Classical spins with off-diagonal and single-ion terms on the fcc lattice, with J₁, Γ₁, J₂ and A

The infinite fcc lattice consists of the integer points (x, y, z) with x + y + z even, with metric R² = x² + y² + z². Each site has a classical unit vector S in three dimensions, and each pair of class 1 has the energy J₁ S·S′ − Γ₁ n_αn_β(S_αS′_β + S_βS′_α) and each pair of class 2 has the energy J₂ S·S′. For the separation (x, y, z) from S to S′, n is the shortest integer vector along it, and α, β are the axes on which n is not zero. Each site adds A S_z².

class | R² | example | pairs per site
1 | 2 | (0,0,0) to (1,1,0) | 6
2 | 4 | (0,0,0) to (2,0,0) | 3

Bound the ground-state energy per site, E₀, for (J₁, Γ₁, J₂, A) = (4, 2, 1, 2), (2, −3, −1, −2), (1, 6, −1, 2) and (1, −1, 1, 1).

Decimal bounds are rounded outwards (lower ones down, upper ones up). Gaps come from the printed bounds.

The Luttinger–Tisza method relaxes |S| = 1 on every site to ⟨|S|²⟩ = 1 on average. The energy is then a quadratic form in Fourier modes, so E₀ ≥ min λ(k), where λ is the lowest eigenvalue of Λ = ½ Σ M e^(ik·r), summed over the separations r, with M the matrix of a bond S·MS′ (and twice the single-ion matrix at r = 0). Here k·r = ux + vy + wz. The nonzero upper entries are
Λ(x,x) = Λ(y,y) = 2J₁(cos u cos v + cos u cos w + cos v cos w) + J₂(cos 2u + cos 2v + cos 2w)
Λ(x,y) = 2Γ₁ sin u sin v
Λ(x,z) = 2Γ₁ sin u sin w
Λ(y,z) = 2Γ₁ sin v sin w
Λ(z,z) = 2J₁(cos u cos v + cos u cos w + cos v cos w) + J₂(cos 2u + cos 2v + cos 2w) + A

Symmetric points of the zone, with some exact eigenvalues, are:
k₁ = (0°, 0°, 0°): 6J₁ + 3J₂ (×2), 6J₁ + 3J₂ + A
k₂ = (180°, 0°, 0°): 3J₂ − 2J₁ (×2), 3J₂ + A − 2J₁
k₃ = (0°, 0°, 180°): 3J₂ − 2J₁ (×2), 3J₂ + A − 2J₁
k₄ = (180°, 0°, 90°): J₂ − 2J₁ (×2), J₂ + A − 2J₁
k₅ = (90°, 90°, 90°): −2Γ₁ − 3J₂, and two more

For (4, 2, 1, 2), the largest singular value of M is 6 in class 1 and 1 in class 2, and the single-ion term is at least 0, so term by term E₀ ≥ −6·6 − 3·1 = −39.
In floating point, λ = 27, −5, −5, −7, −7 at the symmetric points. The least found is −9, at k = (120°, 120°, 0°). A grid of N steps along each reciprocal period misses at most B(2π/N)²/8, where B sums bounds on Λ's second derivatives in those phases. With B = 57, the grids N = 8, 64, 8192 (refined only where needed, in interval arithmetic) have the least λ = −8.6066, −8.9920, −9.0000, and so prove E₀ ≥ −13.1, −9.061, −9.0001, in 0.9 s. The eigenvector there is linearly polarized.
Noncoplanar spins, optimized in the 27-site cell with periods (3,3,0), (3,0,3), (0,3,3) (directions not listed), have energies per site, coupling by coupling, of (−5.9355, −2.8721, 0.0037, 0.3136) and E ≤ −8.4903. So −9.0001 ≤ E₀ ≤ −8.4903. Relative to the size of the upper bound, the gaps were 359% (terms) and 6.0% (Luttinger–Tisza).

For (2, −3, −1, −2), the largest singular value of M is 5 in class 1 and 1 in class 2, and the single-ion term is at least −2, so term by term E₀ ≥ −6·5 − 3·1 − 2 = −35.
Here λ = 7, −9, −9, −7, −9.7178 at the symmetric points. The least found is −9.7274, at k = (108.7°, 71.3°, 90°). With B = 45, the grids N = 8, 64, 8192 have the least λ = −9.7178, −9.7271, −9.7274, and so prove E₀ ≥ −13.2, −9.782, −9.7275, in 6 s.
Collinear spins with periods (1,0,1), (0,1,1), (1,1,−2), pointing along [1109,1109,−1241] at (0,0,0); [−1109,−1109,1241] at (2,0,0), have energies (0, −11.947726, 3, −0.770071) and E ≤ −9.7177. So −9.7275 ≤ E₀ ≤ −9.7177. The gaps were 260% (terms) and 0.10% (Luttinger–Tisza).

For (1, 6, −1, 2), the largest singular value of M is 7 in class 1 and 1 in class 2, and the single-ion term is at least 0, so term by term E₀ ≥ −6·7 − 3·1 = −45.
Here λ = 3, −5, −5, −3, −9 at the symmetric points. The least found is −57/5, at k = (101.5°, 101.5°, 0°). With B = 54, the grids N = 8, 64, 8192 have the least λ = −11, −11.3998, −11.4000, and so prove E₀ ≥ −15.2, −11.465, −11.4001, in 0.5 s. The eigenvector there is linearly polarized.
Collinear spins with periods (1,1,2), (1,1,−2), (2,−2,0), pointing along [1,1,0] at (0,0,0), (1,1,0), (1,0,1), (2,1,1); [−1,−1,0] at (2,0,0), (0,1,1), (3,1,0), (3,0,1), have energies (0, −12, 1, 0) and E = −11. So −11.4001 ≤ E₀ ≤ −11. The gaps were 309% (terms) and 3.6% (Luttinger–Tisza).

For (1, −1, 1, 1), the largest singular value of M is 2 in class 1 and 1 in class 2, and the single-ion term is at least 0, so term by term E₀ ≥ −6·2 − 3·1 = −15.
Here λ = 9, 1, 1, −1, −6.7016 at the symmetric points. The least found is −6.7016, at k₅. With B = 24, the grids N = 8, 64, 8192 each have the least λ = −6.70156, and so prove E₀ ≥ −8.6, −6.731, −6.7016, in 0.3 s.
Collinear spins with periods (1,0,1), (0,1,1), (1,1,−2), pointing along [1212,1212,−1031] at (0,0,0); [−1212,−1212,1031] at (2,0,0), have energies (0, −3.9672, −3, 0.2657) and E ≤ −6.7015. So −6.7016 ≤ E₀ ≤ −6.7015. The gaps were 124% (terms) and 0.0015% (Luttinger–Tisza, all from the grid and rounding).